A particle in a heptomino

· A · ·
· B · ·
C D E F
· G · ·

A to G are unit squares. Bound the lowest eigenvalue λ of the continuum −∇² in the lettered region, with ψ = 0 on its walls. How much does λ rise when one square is removed?

Bounds, including those on each rise, are rounded outwards (lower ones down, upper ones up). Gaps and rises come from the printed bounds.

Enlarging the region lowers λ, so the enclosing 4×4 box gives λ ≥ π²(1/16 + 1/16) ≥ 1.233. Rounding it into a disc of the same area 7 also lowers it (Faber–Krahn), so λ ≥ 2.4048²π/7 ≥ 2.595. Along a wall-to-wall chord of length ℓ, the kinetic energy is at least π²/ℓ² per unit probability. Summed over the axis-parallel chords through a point, 1/ℓ² is 1/16 + 1/16 = 1/8 in D; 1/16 + 1 = 17/16 in A, B, C, E, F and G. So λ ≥ π²/8 ≥ 1.233.

The inscribed 1×4 rectangle ABDG gives λ ≤ 17π²/16 ≤ 10.49. A better trial state mixes the normalized ground states of two rectangles, each extended by zero: u₁ on ABDG (1×4, level 10.49) and u₂ on CDEF (4×1, level 10.49). Where they overlap, (∫uᵢuⱼ, ∫∇uᵢ·∇uⱼ) is (0.335, 0.415) for u₁u₂. These are rounded to the safe side, and ψ = u₁ + u₂ has ∫ψ² ≥ 2.67 and ∫|∇ψ|² ≤ 21.81, so λ ≤ 8.169.

Hersch's method gives each shared edge its own number p, and adds p∫ψ² over that edge to the energy on one side and −p∫ψ² on the other, which changes nothing in total. Each square then separates into intervals with these Robin coefficients at their ends (∞ at walls), and λ is at least the lowest square's level. The table gives each interval's two coefficients and its ground state, with rounded constants and coordinates measured within the square, and adds up the exact levels, each rounded down.

square | x ends: ground state | y ends: ground state | level ≥
A | (∞, ∞): sin(πx) | (−2, ∞): sinh(1.92(1−y)) | 9.86 − 3.67 = 6.19
B | (∞, ∞): sin(πx) | (−2, 2): exp(−2y) | 9.86 − 4.00 = 5.86
C | (∞, −2): sinh(1.92x) | (∞, ∞): sin(πy) | −3.67 + 9.86 = 6.19
D | (2, 2): cos(1.72x − 0.86) | (2, 2): cos(1.72y − 0.86) | 2.96 + 2.96 = 5.92
E | (−2, 2): exp(−2x) | (∞, ∞): sin(πy) | −4.00 + 9.86 = 5.86
F | (−2, ∞): sinh(1.92(1−x)) | (∞, ∞): sin(πy) | −3.67 + 9.86 = 6.19
G | (∞, ∞): sin(πx) | (∞, −2): sinh(1.92y) | 9.86 − 3.67 = 6.19

Hence λ ≥ 5.86, set by B and E. Subdividing tightens this. Each row below uses the optimal p on its grid for the lower bound, and Rayleigh–Ritz with piecewise biquadratic functions for the upper one. Graded parts grow as 1:3:5:… from both ends.

parts per side | numbers p | functions | lower | upper | gap/upper | time
1 | 6 | 13 | 5.95 | 6.77 | 12% | 7 ms
2 equal | 40 | 81 | 5.95 | 6.71 | 11% | 10 ms
4 equal | 192 | 385 | 6.23 | 6.63 | 6.0% | 20 ms
8 equal | 832 | 1665 | 6.40 | 6.60 | 3.0% | 70 ms
8 graded | 832 | 1665 | 6.495 | 6.575 | 1.2% | 70 ms
16 graded | 3456 | 6913 | 6.548 | 6.572 | 0.37% | 0.3 s

The certificate's 5.86 closes 82% of the gap between Faber–Krahn's 2.595 and the upper bound 6.572.

Removing a square can only raise λ. The same method encloses the new level, here for four of the squares, beside the (uncertified) probability that it held before. Rises are measured from [6.548, 6.572].

removed | probability | lower | upper | rise
A | 0.2% | 6.563 | 6.603 | at most 0.84%
B, which cuts off A | 8.5% | 8.068 | 8.101 | 22% to 24%
C | 7.1% | 7.974 | 8.007 | 21% to 23%
D, which cuts off C, G and AB | 68% | 12.33 | 12.34 | 87% to 89%